Casimir bounds for Cr₁₆ as a sawtooth ring of 8 triangles

All 16 sites are Cr³⁺ (s = 3/2). H = Σ J Sᵢ·Sⱼ over 24 bonds (model values, cm⁻¹):
J = 20 on 1–3, 1–15, 3–5, 5–7, 7–9, 9–11, 11–13, 13–15
J = 8 on 1–2, 1–16, 2–3, 3–4, 4–5, 5–6, 6–7, 7–8, 8–9, 9–10, 10–11, 11–12, 12–13, 13–14, 14–15, 15–16
Bound E₀, the lowest of its 4.3×10⁹ energies, by splitting H into solvable pieces.

Bounds are rounded outwards (lower ones down, upper ones up). Gaps, the slack and its shares come from the printed numbers.

If H is a sum of pieces, E₀ is at least the sum of their lowest eigenvalues. S(A) sums the spins on the sites A, so S(A)² = Σ s(s+1) + 2Σ Sᵢ·Sⱼ. Two such spins of sizes a and b, coupled to c (written a ⊗ b → c), have S(A)·S(B) = [c(c+1) − a(a+1) − b(b+1)]/2. Images are under the 16 symmetries generated by (2 16)(3 15)(4 14)(5 13)(6 12)(7 11)(8 10) and (1 3)(4 16)(5 15)(6 14)(7 13)(8 12)(9 11).

Minimizing each bond, E₀ ≥ −16×8×(3/2)×(3/2 + 1) − 8×20×(3/2)×(3/2 + 1) = −1080. That would need S₁·S(2,3,15,16) = −4×3.75 = −15, below its minimum −10.5.

A star is a site with some of its neighbours. A linear program shares the couplings among stars:
  6 S₁·S(2,3,15,16) ≥ −6×(3/2)×(6 + 1) = −63 [8 images]
  2 S₁·S(2,3,15) ≥ −2×(3/2)×(9/2 + 1) = −16.5 [16 images]
Pairs in several pieces get their full J: 6 + 2 = 8 on 1–2; 2×6 + 4×2 = 20 on 1–3 (and pairs equivalent by symmetry). So E₀ ≥ −8×63 − 16×16.5 = −768. No weights do better: ⟨Sᵢ·Sⱼ⟩ = −2.25 on 1–2, 1–16, 2–3, 3–4, 4–5, 5–6, 6–7, 7–8, 8–9, 9–10, 10–11, 11–12, 12–13, 13–14, 14–15, 15–16; −3 on 1–3, 1–15, 3–5, 5–7, 7–9, 9–11, 11–13, 13–15 obeys all such inequalities at this energy. But it makes S(1,2,3)² = 11.25 + 2×(−2×2.25 − 3) = −3.75, below its minimum 0.75.

Adding triangles:
  6 S₁·S(3,15) ≥ −6×(3/2)×(3 + 1) = −36 [8 images]
  4 S(1,2,3)² ≥ 4×(1/2)×(3/2) = 3 [8 images]
Pairs in several pieces get their full J: 8 + 2×6 = 20 on 1–3 (and pairs equivalent by symmetry). Subtract the squares' s(s+1) terms, 96×3.75 = 360. So E₀ ≥ −8×36 + 8×3 − 360 = −624.

S(A)², S(B)² and S(A)·S(B) commute, so mixed pieces are solvable too, bonded or not:
  −(9/20) S(1,2,3)·S(4,5,15) + (2/5) S(1,2,3)² + (3/40) S(4,5,15)² is least at 1/2 ⊗ 3/2 → 2: −(9/20)×(3/4) + (2/5)×(3/4) + (3/40)×(15/4) = 39/160 [16 images]
  3 S₁·S(2,3,15,16) + (9/20) S(2,3,15,16)² is least at 3/2 ⊗ 5 → 7/2: 3×(−9) + (9/20)×30 = −27/2 [8 images]
  −(3/20) S(1,3)·S(5,6,7) + (1/20) S(1,3)² + (1/10) S(5,6,7)² is least at 0 ⊗ 1/2 → 1/2: −(3/20)×0 + (1/20)×0 + (1/10)×(3/4) = 3/40 [16 images]
  (9/5) S₁·S(2,3,15) + (3/10) S(2,3,15)² is least at 3/2 ⊗ 9/2 → 3: (9/5)×(−33/4) + (3/10)×(99/4) = −297/40 [16 images]
  (67/20) S₁·S(3,15) + (3/20) S(3,15)² is least at 3/2 ⊗ 3 → 3/2: (67/20)×(−6) + (3/20)×12 = −183/10 [8 images]
Pairs in several pieces get their full J: 3 + 9/5 + 9/10 + 2×4/5 + 3/5 + 2×1/5 + 3/20 − 9/20 = 8 on 1–2; 2×67/20 + 2×3 + 4×9/5 + 2×4/5 + 2×1/5 + 2×1/10 − 2×3/20 − 4×9/20 = 20 on 1–3; 9/10 + 3/5 − 3/20 − 3×9/20 = 0 on 1–4; 9/10 + 2×3/5 + 3/10 − 4×3/20 − 4×9/20 = 0 on 1–5; 3/20 − 3/20 = 0 on 1–6; 2×3/20 − 2×3/20 = 0 on 1–7; 9/10 − 2×9/20 = 0 on 2–4 (and pairs equivalent by symmetry). Subtract the squares' s(s+1) terms, (302/5)×(15/4) = 453/2. So E₀ ≥ 16×39/160 − 8×27/2 + 16×3/40 − 16×297/40 − 8×183/10 − 453/2 = −2973/5.

Any state's mean energy bounds E₀ from above. A collinear state with 3, 7, 11, 15 down frustrates 1–2, 1–16, 4–5, 5–6, 8–9, 9–10, 12–13, 13–14 and gives −8×45 − 8×18 + 8×18 = −360. In a coupled state Sᵢ acts as gᵢS(A) (projection theorem), with g = 1 at first. Joining A to B adds the energy K times the product S(A)·S(B), where K = Σ J gᵢgⱼ over the bonds between them:
  Align S(2,5,13) to 9/2: g = 1/3.
  Align S(3,15) to 3: g = 1/2.
  Align S(4,6,12,14) to 6: g = 1/4.
  Align S(7,11) to 3: g = 1/2.
  Align S(8,10,16) to 9/2: g = 1/3.
  S(7,11) with S₉, 3 ⊗ 3/2 → 3/2: product (3.75 − 12 − 3.75)/2 = −6, K = 2×20×(1/2) = 20, energy −120; g scales by (12 − 6)/3.75 = 8/5 and −3/5.
  S(4,6,12,14) with S(8,10,16), 6 ⊗ 9/2 → 3/2: product (3.75 − 42 − 24.75)/2 = −31.5, K = 0, energy 0; g scales by (42 − 31.5)/3.75 = 14/5 and −9/5.
  S₁ with S(3,15), 3/2 ⊗ 3 → 3/2: product (3.75 − 3.75 − 12)/2 = −6, K = 2×20×(1/2) = 20, energy −120; g scales by (3.75 − 6)/3.75 = −3/5 and 8/5.
  S(1,3,15) with S(2,5,13), 3/2 ⊗ 9/2 → 3: product (12 − 3.75 − 24.75)/2 = −8.25, K = 8×(−3/5)×(1/3) + 8×(1/3)×(4/5) + 2×20×(1/3)×(4/5) = 11.2, energy −92.4; g scales by (3.75 − 8.25)/12 = −3/8 and 11/8.
  S(1,2,3,5,13,15) with S(7,9,11), 3 ⊗ 3/2 → 3/2: product (3.75 − 12 − 3.75)/2 = −6, K = 2×20×(11/24)×(4/5) = 44/3, energy −88; g scales by (12 − 6)/3.75 = 8/5 and −3/5.
  S(1,2,3,5,7,9,11,13,15) with S(4,6,8,10,12,14,16), 3/2 ⊗ 3/2 → 0: product (0 − 3.75 − 3.75)/2 = −3.75, K = 3×8×(−3/5)×(9/25) + 4×8×(−12/25)×(7/10) + 4×8×(7/10)×(11/15) + 3×8×(−3/5)×(−12/25) = 2776/375, energy −27.76.
So E₀ ≤ −2×120 − 92.4 − 88 − 27.76 = −448.16, with S = 0.

method | certified E₀ | relative gap to −487.02
24 bonds | ≥ −1080.00 | 122%
+ 96 stars | ≥ −768.00 | 58%
+ 8 triangles | ≥ −624.00 | 28%
64 pieces as above | ≥ −594.60 | 22%
best mixed pieces found on pairs, ≤ 6 connected sites, stars or bicliques (<0.1 s) | ≥ −593.98 | 22%
SDP, ⟨O†O⟩ ≥ 0 for O linear in the spins (12 moments, <0.1 s) | ≥ −648.01 | 33%
SDP, O quadratic (518 moments, 1 s) | ≥ −507.84 | 4.3%
collinear | ≤ −360.00 | 26%
coupled | ≤ −448.16 | 8.0%
matrix-product state (80 multiplets kept, S = 0, 3 s) | ≤ −487.02 | 0

Uncertified ⟨Sᵢ·Sⱼ⟩, averaged over images, in the matrix-product state (coupled state in brackets): −0.55 (−0.25) on 1–2, −2.60 (−2.60) on 1–3. The last split's slack, −487.02 + 594.6 = 107.58, divides among its pieces by how far their means in that state (from unrounded correlations) exceed their minima:
piece | mean | minimum | share with images
−0.45 S(1,2,3)·S(4,5,15) + 0.4 S(1,2,3)² + 0.075 S(4,5,15)² | 2.45 | 39/160 | 33%
3 S₁·S(2,3,15,16) + 0.45 S(2,3,15,16)² | −10.5 | −13.5 | 22%
3.35 S₁·S(3,15) + 0.15 S(3,15)² | −15.8 | −18.3 | 19%
1.8 S₁·S(2,3,15) + 0.3 S(2,3,15)² | −6.2 | −7.425 | 18%
−0.15 S(1,3)·S(5,6,7) + 0.05 S(1,3)² + 0.1 S(5,6,7)² | 0.59 | 0.075 | 8%